Two-electron density-matrix bounds for quartet BeP, (7e, 8o)

The bond length is set to 2.09 Å. H is the Coulomb Hamiltonian of 7 electrons in the 8 natural orbitals of a ⁴A₂ CASSCF/cc-pVTZ solution, with 6 inner orbitals (4 a₁, 1 b₁, 1 b₂) kept full. This finite model is defined by its integrals in double precision, and its lower bounds say nothing about the continuum.

Orbitals (C2v labels; main atomic weights; outer means beyond the valence shells):
1 (a₁): σ; P 3s 70%, Be 2s 12%
2 (a₁): σ; P 3p 65%, P 3s 21%
3 (a₁): σ on Be; Be 2s 64%, Be 2p 27%
4 (b₁), 5 (b₂): P 3pπ
6 (a₁): partly outer P dσ
7 (b₁), 8 (b₂): outer P dπ

The determinant Φ with occupations |22111000⟩ and unpaired spins up lies at −355.3214 hartree. E is H's lowest quartet eigenvalue, in millihartree (mEh) from there, and −E will be called the correlation energy. How closely does each positivity condition bound E, and what does it forbid?

Energy bounds are rounded outwards (lower ones down, upper ones up). The gaps and percentages that follow come from the printed numbers, and are rounded down where marked ≥.

⟨H⟩ is linear in the one- and two-electron density matrices (the moments), so its minimum under conditions that every state obeys is a lower bound, here certified in interval arithmetic. The minimizing moments are called the optimum. With annihilators a, occupations n = a†a and their total N, ⟨B†B⟩ ≥ 0 for any linear combination B of monomials aa (D), a†a† (Q) or a†a (G). For aaa (T1) or a†aa (T2), the three-electron terms cancel in ⟨B†B + BB†⟩ ≥ 0. With S_z = S = 3/2, the sum rules are ⟨X(N↑ − 5)⟩ = ⟨X(N↓ − 2)⟩ = ⟨XS₊⟩ = 0 for X = 1 or a†a. They fix 10 ↑↑, 10 ↑↓ and 1 ↓↓ electron pairs, and 3, 18 and 15 hole pairs. The 876 distinct moments fill blocks of these sizes.
operators | A₁ | A₂ | B₁ | B₂
D, Q, ΔS_z = 0 | 24 | 8 | 16 | 16
D, Q, ΔS_z = ±1 | 8 | 4 | 8 | 8
G, ΔS_z = 0 | 48 | 16 | 32 | 32
G, ΔS_z = ±1 | 24 | 8 | 16 | 16
T1, ΔS_z = ±1/2 | 64 | 48 | 56 | 56
T1, ΔS_z = ±3/2 | 12 | 16 | 14 | 14
T2, ΔS_z = ±1/2 | 224 | 144 | 184 | 184
T2, ΔS_z = ±3/2 | 64 | 48 | 56 | 56

H couples Φ by V = 70 mEh to a function with occupations |12111100⟩ that lies Δ = 799 above it, so those two alone reach about Δ/2 − √(V² + Δ²/4) = −6.1. Full CI (352 ⁴A₂ functions) gives a state Ψ with the leading weights |22111000⟩ 0.956, |12111100⟩ 0.0052, |20111200⟩ 0.0050, |11121010⟩ 0.0041, |11112001⟩ 0.0041, |21101110⟩ 0.0038 and occupations 1.980, 1.951, 1.000, 1.000, 1.000, 0.029, 0.021, 0.021. Ψ proves E ≤ −49.5744 and is numerically exact, so a lower bound's gap to that is its own slack. Among cheaper upper bounds, CISD (83 functions) gives −48.32, CISDT (220 functions) gives −49.20 and CISDTQ (330 functions) gives −49.5733, with excitations counted by orbital occupations.

In the ladder, Pauli caps each spin orbital at one electron. An eigenvalue is the least value of a condition's mean square over B with coefficients of norm 1, and the last column has those below −10⁻⁵ of the next two conditions, at each optimum.
conditions | E ≥ | gap | gap over −E | seconds | eigenvalues
D | −2240 | 2190.4256 | 4418% | 0.5 | Q −2.4, G −9.6
D+Pauli | −1248 | 1198.4256 | 2417% | 0.4 | Q −1.0, G −4.1
DQ | −226.0 | 176.4256 | 356% | 0.4 | G −0.52, T1 −0.21
DG | −59.55 | 9.9756 | 20% | 0.8 | Q −0.011, T1 −0.013
DQG | −55.59 | 6.0156 | 12% | 0.6 | T1 −0.0085, T2 −0.0095
DQG+T1 | −51.96 | 2.3856 | 4.8% | 1.3 | T2 −0.0028
DQG+T2 | −49.6705 | 0.0961 | 0.19% | 7.7 | –
DQG+T1+T2 | −49.6705 | 0.0961 | 0.19% | 8.5 | –

D alone lets orbital 2 [σ] hold 3.33 electrons, and Pauli closes 45% of the D gap.

The D+Pauli optimum violates Q, for example on orbitals 2 [σ] and 3 [σ on Be]. For B = a†₂↑a†₃↑, B†B = (1−n₂↑)(1−n₃↑) = 1 − n₂↑ − n₃↑ + n₂↑n₃↑ has the rounded mean 0.000 in Ψ, but −0.969 in that optimum. In all, Q closes 85% of the D+Pauli gap. Imposing this inequality alone gives E ≥ −1233, or 1.5% of the gain from Q. All of Q on these 2 orbitals gives E ≥ −1232, or 1.6% of that gain.

The DQ optimum violates G, for example on orbitals 1, 2 [σ]. For B = a†₂↑a₁↓, B†B = n₁↓(1−n₂↑) = n₁↓ − n₁↓n₂↑ has the mean 0.019 in Ψ, but −0.073 in that optimum. In all, G closes 97% of the DQ gap. Imposing this inequality alone gives E ≥ −224.1, or 1.1% of the gain from G. All of G on these 2 orbitals gives E ≥ −222.2, or 2.2% of that gain.

The DG optimum violates Q, for example on orbitals 4, 5 [P 3pπ]. For B = a†₄↑a†₅↑, B†B = (1−n₄↑)(1−n₅↑) = 1 − n₄↑ − n₅↑ + n₄↑n₅↑ has the mean 0.0015 in Ψ, but −0.0017 in that optimum. In all, Q closes 40% of the DG gap. Imposing this inequality alone gives E ≥ −59.52, or 0.8% of the gain from Q. All of Q on these 2 orbitals gives E ≥ −59.52, or 0.8% of that gain.

The DQG optimum violates T1, for example on orbitals 1 [σ], 4, 5 [P 3pπ] and 7, 8 [outer P dπ]. Take B₁ = a₅↑a₄↑a₁↓ and B₂ = a₈↑a₇↑a₁↓ (braces are anticommutators).
rounded mean of | Ψ | DQG
{B₁†, B₁} = n₁↓n₄↑n₅↑ + (1−n₁↓)(1−n₄↑)(1−n₅↑) = 1 − n₁↓ − n₄↑ − n₅↑ + n₁↓n₄↑ + n₁↓n₅↑ + n₄↑n₅↑ | 0.9740 | 0.9750
{B₂†, B₂} = n₁↓n₇↑n₈↑ + (1−n₁↓)(1−n₇↑)(1−n₈↑) | 0.0079 | −0.0007
{B₁†, B₂} = [n₁↓ + (1−n₁↓)]a†₄↑a†₅↑a₈↑a₇↑ = a†₄↑a†₅↑a₈↑a₇↑ | 0.0369 | 0.0474
The last column's −0.0007 for B₂ is already impossible, and the cross term makes it worse. For B = B₁ − 12B₂, ⟨B†B + BB†⟩ = 0.9750 − 144×0.0007 − 24×0.0474 = −0.2634, against 1.2260 in Ψ. In all, T1 closes 60% of the DQG gap. Imposing this 2×2 block alone gives E ≥ −55.56, or 0.8% of the gain from T1. All of T1 on these 5 orbitals gives E ≥ −55.55, or 1.1% of that gain.

The DQG optimum violates T2, for example on orbitals 1 [σ], 4, 5 [P 3pπ], 6 [partly outer P dσ] and 7, 8 [outer P dπ]. Take B₁ = a†₇↑a₅↑a₁↓, B₂ = a†₄↑a₈↑a₆↓ and B₃ = a†₄↑a₈↑a₁↓, with {B₁†, B₂} = 0.
rounded mean of | Ψ | DQG
{B₁†, B₁} = n₁↓n₅↑(1−n₇↑) + (1−n₁↓)(1−n₅↑)n₇↑ = n₇↑ + n₁↓n₅↑ − n₁↓n₇↑ − n₅↑n₇↑ | 0.9690 | 0.9723
{B₂†, B₂} = (1−n₄↑)n₆↓n₈↑ + n₄↑(1−n₆↓)(1−n₈↑) | 0.9703 | 0.9666
{B₃†, B₃} = n₁↓(1−n₄↑)n₈↑ + (1−n₁↓)n₄↑(1−n₈↑) | 0.0105 | 0.0028
{B₁†, B₃} = −[n₁↓ + (1−n₁↓)]a†₄↑a†₅↑a₈↑a₇↑ = −a†₄↑a†₅↑a₈↑a₇↑ | −0.0369 | −0.0474
{B₂†, B₃} = [(1−n₄↑)n₈↑ − n₄↑(1−n₈↑)]a†₆↓a₁↓ = −(n₄↑ − n₈↑)a†₆↓a₁↓ | 0.0369 | 0.0452
For B = B₁ − B₂ + 16B₃, the last column gives ⟨B†B + BB†⟩ = 0.9723 + 0.9666 + 256×0.0028 − 32×0.0474 − 32×0.0452 = −0.3075, against 2.2657 in Ψ. In all, T2 closes 98% of the DQG gap. Imposing this 3×3 block alone gains next to nothing. All of T2 on these 6 orbitals gives E ≥ −54.97, or 10% of the gain from T2.

The DQG+T1 optimum violates T2, for example on orbitals 1, 2 [σ], 4, 5 [P 3pπ], 6 [partly outer P dσ] and 7, 8 [outer P dπ]. Take B₁ = a†₈↑a₅↓a₂↓, B₂ = a†₇↑a₄↓a₂↓, B₃ = a†₆↑a₆↓a₁↓ and B₄ = a†₂↑a₂↓a₁↓, with {B₁†, B₃} = {B₂†, B₃} = 0.
rounded mean of | Ψ | DQG+T1
{B₁†, B₁} = n₂↓n₅↓(1−n₈↑) + (1−n₂↓)(1−n₅↓)n₈↑ = n₈↑ + n₂↓n₅↓ − n₂↓n₈↑ − n₅↓n₈↑ | 0.00699 | 0.00788
{B₂†, B₂} = n₂↓n₄↓(1−n₇↑) + (1−n₂↓)(1−n₄↓)n₇↑ | 0.00699 | 0.00788
{B₃†, B₃} = n₁↓(1−n₆↑)n₆↓ + (1−n₁↓)n₆↑(1−n₆↓) | 0.00589 | 0.00684
{B₄†, B₄} = n₁↓(1−n₂↑)n₂↓ + (1−n₁↓)n₂↑(1−n₂↓) | 0.00634 | 0.00432
{B₁†, B₂} = −[n₂↓ + (1−n₂↓)]a†₅↓a†₇↑a₈↑a₄↓ = −a†₅↓a†₇↑a₈↑a₄↓ | 0.00000 | −0.00034
{B₁†, B₄} = −[n₂↓ + (1−n₂↓)]a†₂↑a†₅↓a₈↑a₁↓ = −a†₂↑a†₅↓a₈↑a₁↓ | −0.00338 | −0.00377
{B₂†, B₄} = −[n₂↓ + (1−n₂↓)]a†₂↑a†₄↓a₇↑a₁↓ = −a†₂↑a†₄↓a₇↑a₁↓ | 0.00338 | 0.00377
{B₃†, B₄} = [n₁↓ + (1−n₁↓)]a†₂↑a†₆↓a₆↑a₂↓ = a†₂↑a†₆↓a₆↑a₂↓ | −0.00379 | −0.00350
For B = B₁ − B₂ + B₃ + 2B₄, the last column gives ⟨B†B + BB†⟩ = 0.00788 + 0.00788 + 0.00684 + 4×0.00432 + 2×0.00034 − 4×0.00377 − 4×0.00377 − 4×0.00350 = −0.00360, against 0.00303 in Ψ. In all, T2 closes 96% of the DQG+T1 gap. Imposing this 4×4 block alone gives E ≥ −51.94, or 0.9% of the gain from T2. All of T2 on these 7 orbitals gives E ≥ −51.008, or 42% of that gain.

The optima's moments, here and above, are uncertified. In this selection, n with no arrow counts both spins, and S is an orbital's spin.
rounded mean of | Ψ | DQG+T1+T2 | DQG+T1 | DQG | DQ
n₁ | 1.980 | 1.980 | 1.977 | 1.973 | 1.821
n₂ | 1.951 | 1.951 | 1.942 | 1.942 | 1.485
n₃ | 1.000 | 1.000 | 1.000 | 1.000 | 0.995
n₄, n₅ | 1.000 | 1.000 | 1.002 | 1.001 | 1.089
n₆ | 0.029 | 0.029 | 0.032 | 0.034 | 0.174
n₇, n₈ | 0.021 | 0.021 | 0.023 | 0.025 | 0.173
a†₆↑a†₆↓a₂↓a₂↑ | −0.069 | −0.069 | −0.075 | −0.069 | −0.206
a†₇↑a†₇↓a₂↓a₂↑ | −0.058 | −0.058 | −0.061 | −0.064 | −0.169
a†₆↑a†₆↓a₁↓a₁↑ | −0.027 | −0.027 | −0.031 | −0.043 | −0.036
S₃·S₄ | 0.245 | 0.245 | 0.244 | 0.241 | 0.121
S₄·S₅ | 0.244 | 0.244 | 0.243 | 0.242 | 0.183

So −49.6705 ≤ E ≤ −49.5744. CISD provably holds at least 48.32/55.59 ≥ 86.9% of the correlation energy by DQG, and 48.32/49.6705 ≥ 97.2% by DQG+T1+T2.